A sum of squares for an Ising model with Dzyaloshinskii–Moriya terms on an infinite comb

Each site has a spin ½ with Pauli matrices X, Y, Z, and a string is a product of these. H is the sum of h over all shifts of the site numbers by multiples of 2. Enclose the ground-state energy per cell, e₀, for
  h = 2Z₁Z₂ + Z₁Z₃ + X₁Z₂ − Z₁X₂ + X₁Z₃ − Z₁X₃

Bounds are rounded outwards (lower ones down, upper ones up). Unless stated otherwise, percentages come from the rounded numbers as printed.

Giving each term its own lowest eigenvalue, e₀ ≥ −7. The aim is to write the energy as a constant plus squares A†A, whose means cannot be negative. H is unchanged by shifts. Average the ground state over them, and write ≃ between operators that then have equal means. In A†A, two strings with real coefficients leave a cross term only if they commute, and a relative factor i reverses that. Take
  A₁ = 5 + 6Z₁Z₃ − 3Z₁X₃ + 5iZ₁Y₃Z₄ + 3iZ₁Y₃Z₅ − iY₃Z₄Z₅ + Z₁Z₄ + Z₁Z₅ − 2Z₄Z₅
    A₁†A₁ = 111 + 60Z₁Z₃ − 30Z₁X₃ − 4Z₁Z₅ + 12Z₄Z₅ + 54X₃Z₄ + 30X₃Z₅ + 42Z₃Z₄ + 30Z₃Z₅ − 30Z₁Z₃Z₄Z₅ ≃ 111 + 90Z₁Z₃ − 30Z₁X₃ − 4Z₁Z₅ + 12Z₂Z₃ + 54X₁Z₂ + 30X₁Z₃ + 42Z₁Z₂ − 30Z₁Z₃Z₄Z₅
  A₂ = 2 + X₃Z₅ − Z₂Z₃ + Y₃Y₄
    A₂² = 7 + 4X₃Z₅ − 4Z₂Z₃ + 4Y₃Y₄ ≃ 7 + 4X₁Z₃ − 4Z₂Z₃ + 4Y₁Y₂
  A₃ = 11Z₁X₃ + 5Z₃Z₄ + 5iZ₁Y₃X₄ − 9iZ₁Y₃Z₄ + 3Z₁Z₄ + 3Z₁Z₅
    A₃†A₃ = 270 − 110Z₃X₄ + 198Z₃Z₄ + 66X₃Z₄ + 66X₃Z₅ − 90Z₁X₃ + 30Z₁Z₃ + 30Z₁Z₃Z₄Z₅ − 30Y₃Y₄ + 18Z₄Z₅ ≃ 270 − 110Z₁X₂ + 198Z₁Z₂ + 66X₁Z₂ + 66X₁Z₃ − 90Z₁X₃ + 30Z₁Z₃ + 30Z₁Z₃Z₄Z₅ − 30Y₁Y₂ + 18Z₂Z₃
Let W = A₁†A₁ + 6A₂² + A₃†A₃, and compare it with the energy term by term:
operator | coefficient in W | in 120h
Z₁Z₂ | 42 + 198 = 240 | 240
Z₁Z₃ | 90 + 30 = 120 | 120
X₁Z₂ | 54 + 66 = 120 | 120
Z₁X₂ | −110 | −120
X₁Z₃ | 30 + 6·4 + 66 = 120 | 120
Z₁X₃ | −30 − 90 = −120 | −120
Z₁Z₅ | −4 | 0
Z₂Z₃ | 12 + 6·(−4) + 18 = 6 | 0
Z₁Z₃Z₄Z₅ | −30 + 30 = 0 | 0
Y₁Y₂ | 6·4 − 30 = −6 | 0
1 | 111 + 6·7 + 270 = 423 | 0
So 120h ≃ W − 423 − 10Z₁X₂ + 4Z₁Z₅ − 6Z₂Z₃ + 6Y₁Y₂. As ⟨W⟩ ≥ 0 and no string's mean exceeds 1 in size, e₀ ≥ (−423 − 10 − 4 − 6 − 6)/120 = −449/120 ≥ −3.7417.

For an upper bound, take these blocks side by side (unnormalized, with Z = 1 on ↑), repeated every four sites:
  |↑↑⟩ + |↑↓⟩ − 7|↓↑⟩ + 2|↓↓⟩ on sites 1 and 2, with ⟨X₁⟩ = −2/11, ⟨Z₁⟩ = −51/55, ⟨X₁Z₂⟩ = −18/55, ⟨Z₁X₂⟩ = 6/11, ⟨Z₁Z₂⟩ = −9/11
  2|↑↑⟩ + 7|↑↓⟩ − |↓↑⟩ + |↓↓⟩ on sites 3 and 4, with ⟨X₃⟩ = 2/11, ⟨Z₃⟩ = 51/55, ⟨X₃Z₄⟩ = −18/55, ⟨Z₃X₄⟩ = 6/11, ⟨Z₃Z₄⟩ = −9/11
A term's mean is the product of its parts' means in the blocks. The terms of h and of its shift by 2 give e₀ ≤ [2·(−9/11) + (−51/55)·(51/55) − 18/55 − 6/11 + (−2/11)·(51/55) − (−51/55)·(2/11) + 2·(−9/11) + (51/55)·(−51/55) − 18/55 − 6/11 + (2/11)·(−51/55) − (51/55)·(−2/11)]/2 ≤ −3.3689.

Hence −3.7417 ≤ e₀ ≤ −3.3689, a gap of 11% of the trial energy's depth below the spectrum's mean (at 0). A ring of 12 sites gives −3.431 (uncertified). Of the unrounded lower bound's slack in that ring, in shares rounded to add up, the squares in turn hold 24%, 20%, 16%, and the leftover terms 40%.